Completing the square for He₂H⁴⁺ as a bent triatomic

Nuclei 1–3, of charges 2, 1, 2, are fixed in the xy plane with R₁₂ = 1, R₂₃ = 1 and an angle of 75° at 2, which the x axis bisects. An electron in ℝ³, at distances r₁, r₂, r₃ from them, has H = −½Δ − 2/r₁ − 1/r₂ − 2/r₃ in atomic units. We bound its ground energy E from below by an inequality that holds point by point.

Bounds are rounded outwards (lower ones down, upper ones up). Gaps, and the percentages of them closed, come from the printed numbers.

For any real vector field F, ‖∇ψ + Fψ‖² ≥ 0 shows that E is at least the infimum of W = V + ½div F − ½|F|², V being H's potential. With unit vectors uᵢ pointing away from the nuclei, div uᵢ = 2/rᵢ. So F = 2u₁ + u₂ + 2u₃ cancels V exactly, but reaches |F| = 5 far away and proves only E ≥ −12.5.

The point group C₂v makes the sites within {1,3} equivalent. The distances are
site | to 1 | to 2 | to 3
1 | 0 | 1 | 1.22
2 | 1 | 0 | 1

Keep those cusps but let F = Σ fᵢuᵢ weaken with tᵢ = rᵢ/(rᵢ + 0.8). Then V + ½div F = Σ [(fᵢ − Zᵢ)/rᵢ + ½uᵢ·∇fᵢ], Zᵢ being the charges. Tuning the coefficients, and then searching among round ones nearby, gives
f₁ = 2 − 2.5t₁ − 2.7t₁² + 1.8t₁t₂ + 3t₁t₃,
f₂ = 1 − 1.1t₂ − 1.3t₂² + 0.7t₂(t₁+t₃),
and the others by symmetry. Far away every t is 1, so Σ fᵢ = 2×1.6 + 0 = 3.2 and W = −5.12. At some nearer points, in floating point, with W from the two rounded columns before it:
point | all tᵢ | all fᵢ | V + ½div F | ½F² | W
centroid | 0.45 0.40 0.45 | 1.25 0.61 1.25 | −4.938 | 0.076 | −5.014
midway 1–2 | 0.38 0.38 0.55 | 1.55 0.64 0.81 | −4.445 | 0.560 | −5.005
midway 1–3 | 0.43 0.50 0.43 | 1.36 0.43 1.36 | −4.679 | 0.093 | −4.772
0.8 beyond 1, seen from the centroid | 0.50 0.69 0.71 | 1.76 0.22 0.80 | −1.342 | 3.767 | −5.109
0.8 beyond 2, seen from the centroid | 0.68 0.50 0.68 | 1.05 0.60 1.05 | −1.657 | 3.284 | −4.941
At a nucleus W stays finite, but can depend on the direction of approach: −4.42 ± 0.80 at 1 and −5.16 ± 0.12 at 2. The lowest value that a search finds is −5.413, at the distances 1.2, 1.0, 0.46 from the nuclei. Points prove nothing between them, so interval arithmetic covers space, up to symmetry, with about 40000 boxes, and proves W ≥ −5.42 in all of them and beyond. Hence E ≥ −5.42.

W is concave in the coefficients, so tuning them is a convex problem. The proved floors below come from unrounded coefficients, tuned with a penalty on their size and a margin far away to spare boxes; the last column is the optimum without those, on sample points and uncertified. If ten million boxes give no proof, the penalty is raised, and the table counts only the last try. Gaps are measured from the top of −5.1670 ≤ E ≤ −5.1634, which 17 Sturmian shells give in 5.8 s.
terms in fᵢ | coefficients | E ≥ | gap/(−E) | boxes | time | optimum
tᵢ | 2 | −9.66 | 87% | 1000 | 0.2 s | −9.61
up to tᵢ² | 4 | −7.09 | 37% | 6000 | 0.2 s | −7.00
up to tᵢ⁴ | 8 | −6.16 | 19% | 50000 | 0.2 s | −6.14
up to tᵢ², tᵢtⱼ | 7 | −5.42 | 5.0% | 40000 | 0.7 s | −5.40
up to tᵢ³, tᵢtⱼ | 9 | −5.41 | 4.8% | 50000 | 0.8 s | −5.38
up to tᵢ⁴, tᵢtⱼ, tᵢ²tⱼ, tᵢtⱼ² | 17 | −5.254 | 1.8% | 400000 | 1.3 s | −5.252
Row 4's own tuning proved only −5.44, so it shows the floor of an earlier field in its family.

From the optimum −7.00, two more powers of tᵢ close 47% of the gap, and the products tᵢtⱼ instead close 87%. Leaving out one product and its symmetric partners lowers the optimum −5.40 to −6.05 for t₁t₂ (1 apart) and −5.82 for t₁t₃ (1.22 apart).